Certifying the spin gap of a seven-site cluster with 11 bonds in the attractive Hubbard model

The seven sites have one orbital each, and the 11 bonds are 1–2–3–4–5–6, 1–5, 2–6, 2–7, 3–6, 4–6 and 5–7. The Hamiltonian is H = −t Σ hᵢⱼ + Σ εᵢnᵢ + U Σ nᵢ↑nᵢ↓, where hᵢⱼ = Σσ (c†ᵢσ cⱼσ + h.c.) hops along a bond. Here t = 1 and U = −2, so energies are in units of t. The site energy εᵢ is 1 on site 6, and 0 elsewhere.

For nine electrons in this finite lattice model, E(S) is the lowest energy with total spin S. Which spin lies lowest, and by how much?

Bounds are rounded outwards (lower ones down, upper ones up). Gaps and percentages come from the rounded numbers.

The one-electron levels are −3.119, −1, −0.618, 0, 1.432, 1.618 and 2.687, so nine free electrons leave an open shell, with one in the orbital at 1.432. Site by site, the frontier orbital is (0.31, −0.22, 0.37, 0.37, −0.22, −0.67, 0.31) at 1.432.

S | multiplets | free electrons | E(S) ≤ (numerical eigenvector)
1/2 | 490 | −8.04 | −14.333
3/2 | 224 | −6.42 | −11.809
5/2 | 21 | −3.12 | −7.119

The trial states suggest Δ = E(3/2) − E(1/2) ≈ 2.524, but a positive lower bound on Δ needs a lower bound on E(3/2) above −14.333. We minimize ⟨H⟩ over moments for which ⟨A†B⟩ is a positive semidefinite matrix, and verify the dual solution in interval arithmetic. The sector enters as ⟨A†Z⟩ = 0 for Z = Σnᵢ − 9 and the total Sᶻ − S and S⁺, which annihilate a multiplet's top state. Operators that lead to an impossible sector are set to annihilate the state. Moments are averaged over the four permutations of the sites that preserve H. Rung 0 draws A and B from 1, cᵢσ, nᵢ, nᵢ↑nᵢ↓, cᵢ↑cᵢ↓ and the spins Sᵢ, and each later rung adds a family, all together with adjoints, spin-rotated images and i ↔ j.

rung | added | moments | seconds | E(1/2) ≥ | E(3/2) ≥ | Δ ≥ | Δ ≤
0 | – | 133 and 133 | 0.07 | −16.043 | −12.425 | 1.908 | 4.234
1 | nᵢ↓cᵢ↑ on the 7 sites | 187 and 187 | 0.1 | −14.690 | −11.901 | 2.432 | 2.881
2 | c†ⱼ↓cᵢ↑cᵢ↓ on the 11 bonds | 467 and 467 | 0.3 | −14.576 | −11.876 | 2.457 | 2.767
3 | nᵢcⱼ↑ on the 11 bonds | 857 and 857 | 1.3 | −14.413 | −11.828 | 2.505 | 2.604
4 | c†ᵢσ cⱼσ′ and cᵢσ cⱼσ′ on the 11 bonds | 1141 and 1141 | 2.4 | −14.403 | −11.819 | 2.514 | 2.594
5 | c†ₖ↓cᵢ↑cᵢ↓ on the 10 pairs i, k two bonds apart | 1510 and 1510 | 5.2 | −14.372 | −11.814 | 2.519 | 2.563
6 | nᵢcₖ↑ on the 10 pairs i, k two bonds apart | 1680 and 1680 | 9.0 | −14.353 | −11.811 | 2.522 | 2.544

Rung 0 is the first to prove Δ > 0, and the last bracket is 0.87% as wide as the expected gap. For the other spins, a certified diagonalization gives E(5/2) ≥ −7.120. So the ground state is a doublet, and these bounds put every other spin at least 2.522 higher. Here the sectors are small enough for verified Cholesky factorizations of H − E. With the numerical eigenvectors they give −14.3335 ≤ E(1/2) ≤ −14.3334 and −11.8091 ≤ E(3/2) ≤ −11.8090, so 2.5243 ≤ Δ ≤ 2.5245. The differences of each rung's two lower bounds, 2.789, 2.700, 2.585, 2.584, 2.558 and 2.542 from rung 1 on, are only estimates. At rung 6, a rotation-invariant mixture with only ⟨S²⟩ ≥ 15/4 has 804 moments and gives E(3/2) ≥ −13.542, a loss of 1.731. Keeping Sᶻ = 3/2 but dropping the condition on S⁺ gives −11.811, with no loss at these digits.

Some uncertified moments at rung 6, beside the symmetry-averaged trial states', are:

moment | S = 1/2, optimum | S = 1/2, trial | S = 3/2, optimum | S = 3/2, trial
⟨Sᶻ₁⟩ | 0.064 | 0.067 | 0.301 | 0.302
⟨Sᶻ₂⟩ | 0.067 | 0.067 | 0.137 | 0.137
⟨Sᶻ₃⟩ | 0.068 | 0.063 | 0.216 | 0.216
⟨Sᶻ₆⟩ | 0.103 | 0.107 | 0.192 | 0.191
⟨h₁₂⟩ | 0.612 | 0.598 | 0.702 | 0.702
⟨h₂₃⟩ | 0.906 | 0.918 | 0.553 | 0.552
⟨h₂₆⟩ | 0.779 | 0.799 | 0.757 | 0.757
⟨h₃₄⟩ | 1.100 | 1.159 | 0.441 | 0.441
⟨h₃₆⟩ | 0.662 | 0.651 | 0.558 | 0.558
electrons per orbital at −0.618 | 1.963 | 1.969 | 1.986 | 1.988
electrons per orbital at 0.000 | 1.994 | 1.996 | 1.001 | 1.000
electrons per orbital at 1.432 | 0.871 | 0.912 | 0.989 | 0.989
electrons per orbital at 1.618 | 0.116 | 0.061 | 1.004 | 1.005
electrons per orbital at 2.687 | 0.103 | 0.106 | 0.041 | 0.040

For other values of U the first rungs give these lower bounds on Δ.

U | E(1/2) ≤ | E(3/2) ≤ | difference | rung 1 | rung 2 | rung 3 | rung 4 | rung 5 | rung 6
−8 | −36.171 | −29.074 | 7.097 | 6.603 | 6.723 | 6.999 | 7.029 | 7.053 | 7.080
1 | −5.182 | −3.871 | 1.311 | 1.276 | 1.285 | 1.301 | 1.306 | 1.309 | 1.310
2 | −2.503 | −1.422 | 1.081 | 0.935 | 0.967 | 1.034 | 1.055 | 1.070 | 1.075
4 | 2.430 | 3.196 | 0.766 | 0.335 | 0.406 | 0.571 | 0.638 | 0.697 | 0.729
8 | 11.347 | 11.784 | 0.437 | −0.333 | −0.247 | 0.029 | 0.116 | 0.200 | 0.277
16 | 27.968 | 28.169 | 0.201 | −0.780 | −0.719 | −0.344 | −0.248 | −0.173 | −0.068